Nucleation of superconductivity in a film in a stepped magnetic field

The linearized Ginzburg–Landau operator H = −∂²/∂x² + (−i∂/∂y − A(x))² acts in the continuum strip, with ∂ψ/∂x = 0 at x = 0 and ∂ψ/∂x = 0 at x = 3. The field B = A′ is 2 for 0 < x < 1 and 1 for 1 < x < 3, and A(0) = 0. Enclose E, the bottom of the spectrum.

Bounds are rounded outwards (lower ones down, upper ones up), and the least values of G and the parabolas' minima are rounded down. Gaps come from the printed numbers.

Here A = 2x and x + 1 in turn. For ψ = e^(iky)f(x), the potential for f is (A − k)², with lowest level E(k).

From above, take f = −15 + 32x − 4x² on 0.5 < x < 3, and 0 elsewhere.
x | ∫f² | ∫f′² | ∫Af² | ∫A²f²
0.5 to 1 | 439/15 | 1016/3 | 1021/20 | 3156/35
1 to 3 | 32686/15 | 1664/3 | 7190 | 848952/35
The best k is ⟨A⟩ ≈ 3.27897, with energy 0.4045 + 11.0246 − 10.7516, so E ≤ 0.678.

At k = 3.3, for any continuous F, expanding ∫(f′ + Ff)² ≥ 0 bounds E(k) by the least of G = F′ − F² + (A − 3.3)².
x | F | G | least
0 to 0.25 | −5.44x | 5.45 − 13.2x − 25.5936x² | 0.550
0.25 to 0.5 | −0.95 − 1.64x | 8.3475 − 16.316x + 1.3104x² | 0.517
0.5 to 0.75 | −1.89 + 0.24x | 7.5579 − 12.2928x + 3.9424x² | 0.555
0.75 to 1 | −2.46 + x | 5.8384 − 8.28x + 3x² | 0.558
1 to 1.25 | −2.42 + 0.96x | 0.3936 + 0.0464x + 0.0784x² | 0.518
1.25 to 1.5 | −2.37 + 0.92x | 0.5931 − 0.2392x + 0.1536x² | 0.534
1.5 to 1.75 | −2.31 + 0.88x | 0.8339 − 0.5344x + 0.2256x² | 0.539
1.75 to 2 | −2.17 + 0.8x | 1.3811 − 1.128x + 0.36x² | 0.509
2 to 2.25 | −2.09 + 0.76x | 1.6819 − 1.4232x + 0.4224x² | 0.525
2.25 to 2.5 | −1.91 + 0.68x | 2.3219 − 2.0024x + 0.5376x² | 0.538
2.5 to 2.75 | −1.51 + 0.52x | 3.5299 − 3.0296x + 0.7296x² | 0.515
2.75 to 3 | −0.96 + 0.32x | 4.6884 − 3.9856x + 0.8976x² | 0.516
The boundary terms have the right sign, as F(0) = 0 ≥ 0 and F(3) = 0 ≤ 0, so E(3.3) ≥ 0.509, against an uncertified estimate of 0.607.

A ranges from 0 to 4, and beyond those k the potential only rises. In between, E(k) − k² is a minimum of functions linear in k, so it's concave and lies above its chords. Fine step potentials bound E(k) at each node:
k | E(k) ≥ | parabola below E back to the last node (rounded) | its minimum
0 | 1.946 | – | –
1.2 | 1.015 | k² − 1.9758k + 1.9460 | 0.970 at 0.99
2 | 1.031 | k² − 3.1800k + 3.3910 | 0.862 at 1.59
2.7 | 0.764 | k² − 5.0814k + 7.1939 | 0.738 at 2.54
3 | 0.644 | k² − 6.1000k + 9.9440 | 0.644 at 3
3.21 | 0.606 | k² − 6.3910k + 10.8169 | 0.605 at 3.20
3.3 | 0.606 | k² − 6.5100k + 11.1990 | 0.603 at 3.255
4 | 1.003 | k² − 6.7329k + 11.9344 | 0.601 at 3.37
The weakest stretch, 3.3 to 4, gives E ≥ 0.601.

Finite elements at k = 3.257 give E ≤ 0.605562. Adding nodes where the bound is weakest, with each E(k) bounded to five places:
nodes | weakest k | lower | gap/max abs(B) | seconds
2 | 2.12 | −2.6 | 1.6 | 0.06
4 | 1.23 | 0.43 | 0.088 | 0.1
7 | 3.21 | 0.5989 | 0.0033 | 0.2
11 | 3.27 | 0.605471 | 4.6e-5 | 0.3
With 11 nodes, the parabolas stay above the unrounded upper bound outside [3.21, 3.3], so any minimizing k lies there.

At k = 3.257, ⟨x⟩ ≈ 2.26, ⟨(A − k)²⟩ ≈ 0.287 and E″ ≈ 1.3, and the regions hold 0.0187 and 0.9813 of the state (uncertified). The commutator bound H ≥ B ≥ 1 is false here, as it omits a boundary term.